Building Bazley's bound for ¹Σ⁺, ³Σ⁺ and ³Π in BLi⁶⁺ at R = 0.25 bohr

Two electrons move in the continuum around fixed nuclei: B and Li are a distance R apart, where R = 0.25. In atomic units Ĥ = h₁ + h₂ + 1/r₁₂, with h = −∇²/2 − 5/r_B − 3/r_Li. Energies omit the nuclear repulsion, 15/0.25 = 60. The point group is C∞v, of whose rotations about the z axis only multiples of 45° are used to sort the states. In each of the sectors ¹Σ⁺ (totally symmetric), ³Σ⁺ and ³Π (transforming like x), the levels are E₀ ≤ E₁ ≤ …, with each multiplet counted once. Which configurations carry the lower bound on E₀?

Bounds are rounded outwards (lower ones down, upper ones up). Gaps and percentages come from the printed numbers.

The states of h below −1.7 are counted by the eigenvalues above 1 of its Birman–Schwinger kernel. Expanding that in 1300 Sturmians, with a bound on the rest, shows that eigenvalue number 31 is at most 0.889, so there are only 30: 10×σ + 6×π + 3×δ + φ. Gaussian orbitals |i⟩ approximate those, and 5×σ + 3×π + δ more, marked °, allow for correlation. Bounds on their residuals prove h ≥ Σ eᵢ|i⟩⟨i| − 1.7(1 − P), where P projects on all 43. These are the main ones used below, with their radius about the centre of charge, their mean inverse distance from each kind of centre (which shows where they sit) and their e:

orbital | √⟨r²⟩ | ⟨1/r_B⟩ | ⟨1/r_Li⟩ | e
1σ | 0.285 | 5.51 | 4.35 | −23.812
2σ | 0.613 | 2.36 | 2.56 | −8.938
1π | 0.723 | 1.84 | 1.79 | −7.612
3σ | 0.941 | 1.64 | 1.47 | −6.853
4σ | 1.6 | 0.98 | 1.03 | −3.805
2π | 1.4 | 0.90 | 0.90 | −3.576
3π | 1.7 | 0.84 | 0.83 | −3.441
6σ | 2.0 | 0.78 | 0.72 | −3.203
7σ | 2.9 | 0.54 | 0.56 | −2.101
6π | 3.1 | 0.48 | 0.47 | −1.952
10σ | 3.4 | 0.45 | 0.43 | −1.849
11σ° | 1.7 | 1.30 | 1.49 | −0.589
7π° | 1.9 | 1.20 | 1.15 | −0.504
12σ° | 1.8 | 1.41 | 1.27 | −0.215
9π° | 0.51 | 4.27 | 3.42 | 12.309
14σ° | 0.50 | 4.12 | 6.37 | 13.363
15σ° | 0.43 | 9.46 | 3.84 | 17.784

Without repulsion a configuration has its bare energy, the sum of its e. A state with an electron outside P is only known to lie above −23.812 − 1.7 = −25.512, a ceiling on every bound from these orbitals. Bazley's projection restores part of the repulsion: by Cauchy–Schwarz, 1/r₁₂ is at least the operator that is (Q r₁₂ Q)⁻¹ on a set Q of configurations and 0 elsewhere, so that replacement lowers every level. A bound is set either by an eigenvalue of the matrix inside Q or by something left outside. Q starts from the lowest configuration. Each later step adds the lowest one outside if that holds the bound down, and otherwise the one that gains most at that step. The first few give a certificate: with their bare energies D on a diagonal and a rounded matrix M ≥ Q r₁₂ Q, completing squares in D + M⁻¹ − x leaves as many negative ones as there are eigenvalues below x. That is done with the exact M⁻¹ and shown rounded, without terms under 0.0005, and rounding M and x can leave it a little below the table's row for the same configurations. The conclusions use each table's last row, and not these short certificates.

¹Σ⁺ has 15·16/2 (σ⊗σ) + 9·10/2 (π⊗π) + 4·5/2 (δ⊗δ) + 1·2/2 (φ⊗φ) = 176 configurations. From above, 256 correlated Gaussians give −44.0554, which leaves 3.5686 to recover from bare (1σ)².

added to Q | its bare energy | bound set by | E₀ ≥ | recovered
(1σ)² | −23.812 − 23.812 = −47.624 | Q's matrix | −44.865 | 77.3%
1σ 3σ | −23.812 − 6.853 = −30.665 | Q's matrix | −44.784 | 79.6%
1σ 15σ° | −23.812 + 17.784 = −6.028 | Q's matrix | −44.729 | 81.1%
1σ 12σ° | −23.812 − 0.215 = −24.027 | Q's matrix | −44.692 | 82.2%
1σ 6σ | −23.812 − 3.203 = −27.015 | Q's matrix | −44.648 | 83.4%
1σ 10σ | −23.812 − 1.849 = −25.661 | Q's matrix | −44.601 | 84.7%
1σ 14σ° | −23.812 + 13.363 = −10.449 | Q's matrix | −44.563 | 85.8%
all 176 |  | Q's matrix | −44.264 | 94.2%

For the first three, with x = −44.734:

rows of M | rows of M⁻¹, to four decimals | diagonal of D + M⁻¹ − x
0.363  −0.100  −0.048 | 2.9021  0.3447  0.3958 | 0.0121
−0.100  0.904  −0.054 | 0.3447  1.1561  0.1979 | 15.2251
−0.048  −0.054  0.399 | 0.3958  0.1979  2.5807 | 41.2867

The quadratic form is about 41.287(v₃ + 0.010v₁ + 0.005v₂)² + 15.224(v₂ + 0.023v₁)² + 0.0006v₁². Outside Q nothing is below 1σ 2σ at −32.750, so E₀ ≥ −44.734, against the table's −44.729.

³Σ⁺ has 15·14/2 (σ⊗σ) + 9·8/2 (π⊗π) + 4·3/2 (δ⊗δ) = 147 configurations. From above, 256 correlated Gaussians give −30.9944, which leaves 1.7556 to recover from bare 1σ 2σ.

added to Q | its bare energy | bound set by | E₀ ≥ | recovered
1σ 2σ | −23.812 − 8.938 = −32.750 | Q's matrix | −31.241 | 86.0%
1σ 4σ | −23.812 − 3.805 = −27.617 | Q's matrix | −31.202 | 88.2%
2σ 3σ | −8.938 − 6.853 = −15.791 | Q's matrix | −31.182 | 89.3%
1σ 11σ° | −23.812 − 0.589 = −24.401 | Q's matrix | −31.163 | 90.4%
1σ 7σ | −23.812 − 2.101 = −25.913 | Q's matrix | −31.138 | 91.8%
1σ 14σ° | −23.812 + 13.363 = −10.449 | Q's matrix | −31.126 | 92.5%
1σ 15σ° | −23.812 + 17.784 = −6.028 | Q's matrix | −31.121 | 92.8%
all 147 |  | Q's matrix | −31.018 | 98.7%

For the first three, with x = −31.184:

rows of M | rows of M⁻¹, to four decimals | diagonal of D + M⁻¹ − x
0.663  −0.171  −0.103 | 1.5752  0.1770  0.1371 | 0.0092
−0.171  1.492  0.039 | 0.1770  0.6907  −0.0077 | 4.2577
−0.103  0.039  1.133 | 0.1371  −0.0077  0.8953 | 16.2883

The quadratic form is about 16.288(v₃ + 0.008v₁)² + 4.258(v₂ + 0.042v₁)² + 0.0007v₁². Outside Q nothing is below 1σ 3σ at −30.665, so E₀ ≥ −31.184, against the table's −31.182.

³Π has 15·9 (σ⊗π) + 9·4 (π⊗δ) + 4·1 (δ⊗φ) = 175 configurations. From above, 256 correlated Gaussians give −29.8627, which leaves 1.5613 to recover from bare 1σ 1π.

added to Q | its bare energy | bound set by | E₀ ≥ | recovered
1σ 1π | −23.812 − 7.612 = −31.424 | Q's matrix | −30.075 | 86.4%
1σ 3π | −23.812 − 3.441 = −27.253 | Q's matrix | −30.035 | 89.0%
1σ 7π° | −23.812 − 0.504 = −24.316 | Q's matrix | −30.014 | 90.3%
1σ 6π | −23.812 − 1.952 = −25.764 | Q's matrix | −29.986 | 92.1%
1σ 9π° | −23.812 + 12.309 = −11.503 | Q's matrix | −29.971 | 93.1%
1π 3σ | −7.612 − 6.853 = −14.465 | Q's matrix | −29.958 | 93.9%
3σ 9π° | −6.853 + 12.309 = 5.456 | Q's matrix | −29.954 | 94.2%
all 175 |  | Q's matrix | −29.881 | 98.8%

For the first three, with x = −30.017:

rows of M | rows of M⁻¹, to four decimals | diagonal of D + M⁻¹ − x
0.742  −0.207  −0.103 | 1.4228  0.2019  0.1352 | 0.0158
−0.207  1.646  −0.280 | 0.2019  0.6561  0.1362 | 3.4201
−0.103  −0.280  1.502 | 0.1352  0.1362  0.7004 | 6.4014

The quadratic form is about 6.401(v₃ + 0.021v₁ + 0.021v₂)² + 3.417(v₂ + 0.058v₁)² + 0.0014v₁². Outside Q nothing is below 1σ 2π at −27.388, so E₀ ≥ −30.017, against the table's −30.014.

Taking out of the full Q every configuration with an orbital of one symmetry lowers the bounds by:

orbitals | ¹Σ⁺ | ³Σ⁺ | ³Π
σ | 3.360 (to bare (1σ)²) | 1.732 (to bare 1σ 2σ) | 1.543 (to bare 1σ 1π)
π | 0.124 | 0.023 | 1.543 (to bare 1σ 1π)
δ | 0.002 | under 0.001 | 0.020
φ | under 0.001 | unused | under 0.001

The full bounds took 23 s. In the vector that attains each (uncertified), the slack comes from the projected repulsion and from replacing h by e. Those two parts reach from the unrounded bound up to that vector's own true energy, and so need not add up to the gap to the Gaussians' upper bound. That gap is also given relative to the ionization energy (the ion's ground energy, from a separate trial function, less this level's upper bound: −23.809 + 44.055 = 20.246 for ¹Σ⁺, −23.809 + 30.994 = 7.185 for ³Σ⁺, −23.809 + 29.862 = 6.053 for ³Π).

sector | leading weights | true − projected repulsion | ⟨h₁ + h₂⟩ − bare | gap
¹Σ⁺ | (1σ)² 0.996, 1σ 3σ 0.0016, 1σ 12σ° 0.00032 | 3.4932 − 3.2833 = 0.2099 | 0.0099 | 0.2086 (1.0%)
³Σ⁺ | 1σ 2σ 0.992, 1σ 4σ 0.0049, 1σ 11σ° 0.00097 | 1.7004 − 1.6815 = 0.0189 | 0.0077 | 0.0236 (0.33%)
³Π | 1σ 1π 0.989, 1σ 3π 0.0073, 1σ 7π° 0.0013 | 1.5028 − 1.4887 = 0.0141 | 0.0068 | 0.0183 (0.30%)